Handy–Bessis bounds for a planar rotor in the potential −2 cos 3φ + 3 cos 4φ

A planar rotor has H = n² + V in units of its rotational constant, with V = −2 cos 3φ + 3 cos 4φ and n = −i d/dφ on functions of period 2π. Bound the lowest level, E₀.

Bounds, including derived ones, are rounded outwards (lower ones down, upper ones up). Widths come from the printed numbers.

The lowest state has no node, so cₜ = ∫ψ cos tφ dφ are the moments of a positive measure. For a test function h, (H − E)h = R with
  R = −h″ + (−2 cos 3φ + 3 cos 4φ − E)h.
At E = E₀, ∫Rψ dφ = 0. Taking h = cos tφ gives
  1.5cₜ₊₄ − cₜ₊₃ + [t² − E]cₜ − cₜ₋₃ + 1.5cₜ₋₄ = 0
With c₀ = 1, in terms of E, c₁, c₂ and c₃,
  c₄ = (E + 2c₃)/3
  c₅ = (2E − 6c₁ + 6Ec₁ + 6c₂ − 5c₃)/9
  c₆ = (4E + 6c₁ + 12Ec₁ − 87c₂ + 18Ec₂ − 10c₃)/27
  c₇ = (54 + 8E − 69c₁ + 24Ec₁ − 174c₂ + 36Ec₂ − 506c₃ + 54Ec₃)/81
  c₈ = (−135 − 848E + 54E² + 24c₁ + 48Ec₁ − 348c₂ + 72Ec₂ − 2740c₃ + 216Ec₃)/243

Their Toeplitz matrix must be positive. Where that fails, some h has R > 0, which the integral above forbids at E₀. At E = −0.66,
  h = 174.2 − 71 cos φ − 10 cos 2φ + 47.7 cos 3φ − 36 cos 4φ + 4 cos 5φ + 1.7 cos 6φ − 2 cos 7φ + cos 8φ
  h″ = 71 cos φ + 40 cos 2φ − 429.3 cos 3φ + 576 cos 4φ − 100 cos 5φ − 61.2 cos 6φ + 98 cos 7φ − 64 cos 8φ
  R = 13.272 + 5.69 cos φ + 7.95 cos 2φ + 1.182 cos 3φ − 2.66 cos 4φ + 5.14 cos 5φ − 0.378 cos 6φ + 8.23 cos 7φ + 6.66 cos 8φ + 4.3 cos 9φ + 4.55 cos 10φ − 4 cos 11φ + 1.5 cos 12φ
R is positive, with minimum 0.48 at φ ≈ ±1.74. As h > 0 too, the local energy E + R/h exceeds E, and E₀ > −0.66 (Barta).
At E = −0.54,
  h = −176.4 + 96 cos φ + 16 cos 2φ − 53 cos 3φ + 38 cos 4φ − 5 cos 5φ − 2 cos 6φ + 2.4 cos 7φ − cos 8φ
  h″ = −96 cos φ − 64 cos 2φ + 477 cos 3φ − 608 cos 4φ + 125 cos 5φ + 72 cos 6φ − 117.6 cos 7φ + 64 cos 8φ
  R = 14.744 + 6.84 cos φ + 2.64 cos 2φ − 3.22 cos 3φ − 0.58 cos 4φ + 1.3 cos 5φ + 3.92 cos 6φ + 1.396 cos 7φ − 2.54 cos 8φ − 5.5 cos 9φ − 5.4 cos 10φ + 4.6 cos 11φ − 1.5 cos 12φ
R is positive, with minimum 0.65 at φ ≈ ±2.57. Here h < 0, so the local energy E + R/h is below E, and E₀ < −0.54.
The table has the best bounds found as more moments are used, each with an exactly checked h. Diagonalization guides the search for E. The interval's width is relative to the first excitation energy, E₁ − E₀ ≈ 0.697.

moments up to | largest parity block | E₀ | width | seconds
harmonic 4 | 3 | [−4.57, 5.04] | 14 | 0.03
harmonic 6 | 4 | [−4.23, 2.07] | 9.0 | 0.03
harmonic 8 | 5 | [−1.37, 0.03] | 2.0 | 0.03
harmonic 10 | 6 | [−1.20, 0.03] | 1.8 | 0.04
harmonic 12 | 7 | [−0.640, −0.558] | 0.12 | 0.05
harmonic 14 | 8 | [−0.623, −0.577] | 0.066 | 0.06
harmonic 16 | 9 | [−0.6007, −0.5993] | 0.0020 | 0.08
harmonic 20 | 11 | [−0.600010, −0.599996] | 2.0×10⁻⁵ | 0.1
harmonic 24 | 13 | [−0.600003063, −0.600002982] | 1.2×10⁻⁷ | 0.2

E₀ is concave in the coefficient of cos 4φ in V, with slope ⟨cos 4φ⟩. The same method gives E₀ ≥ −0.5951839 at 2.98 and E₀ ≥ −0.60484889 at 3.02. The chords to E₀ ≤ −0.600002982 at 3 put ⟨cos 4φ⟩ in [−0.2423, −0.2409], and diagonalization gives −0.2416.

Perturbation theory about the free rotor multiplies its lowest state by 1 + h₁ + h₂ + …, with
  h₁ = (32 cos 3φ − 27 cos 4φ)/144
  h₂ = (−4233600 cos φ + 50176 cos 6φ − 86400 cos 7φ + 35721 cos 8φ)/8128512
Its energy term vanishes at orders 3 and 5. Its partial sums, of the terms as rounded, compare with the best bounds on E₀ as follows.

order | energy term | sum | (sum − nearer bound)/(E₁ − E₀)
0 and 1 | 0 | 0 | 0.86
2 | −145/288 ≈ −0.5035 | −0.5035 | 0.14
4 | ≈ −0.1184 | −0.6219 | −0.031
6 | ≈ −0.0069 | −0.6288 | −0.041

Let E* be the lowest level for V = −2 cos 3φ + 1.5 cos 4φ. With test functions h,
  R = −h″ + (−2 cos 3φ + 1.5 cos 4φ − E)h
  0.75cₜ₊₄ − cₜ₊₃ + [t² − E]cₜ − cₜ₋₃ + 0.75cₜ₋₄ = 0
  c₄ = (2E + 4c₃)/3
  c₅ = (8E − 12c₁ + 12Ec₁ + 12c₂ + 7c₃)/9
  c₆ = (32E − 12c₁ + 48Ec₁ − 123c₂ + 36Ec₂ + 28c₃)/27
At E = −0.9,
  h = 10 − cos φ + 2 cos 3φ − cos 4φ
  h″ = cos φ − 18 cos 3φ + 16 cos 4φ
  R = 6.25 + 0.6 cos φ + cos 2φ − 0.95 cos 3φ − 0.9 cos 4φ − 0.75 cos 5φ − 2 cos 6φ + 2.5 cos 7φ − 0.75 cos 8φ
R is positive, with minimum 1.2 at φ ≈ ±2.22. Also h > 0, so E* > −0.9.
Moments up to harmonic 24 put E* in [−0.317905557, −0.317905545], and E* − E₀ in [0.282097425, 0.282097518].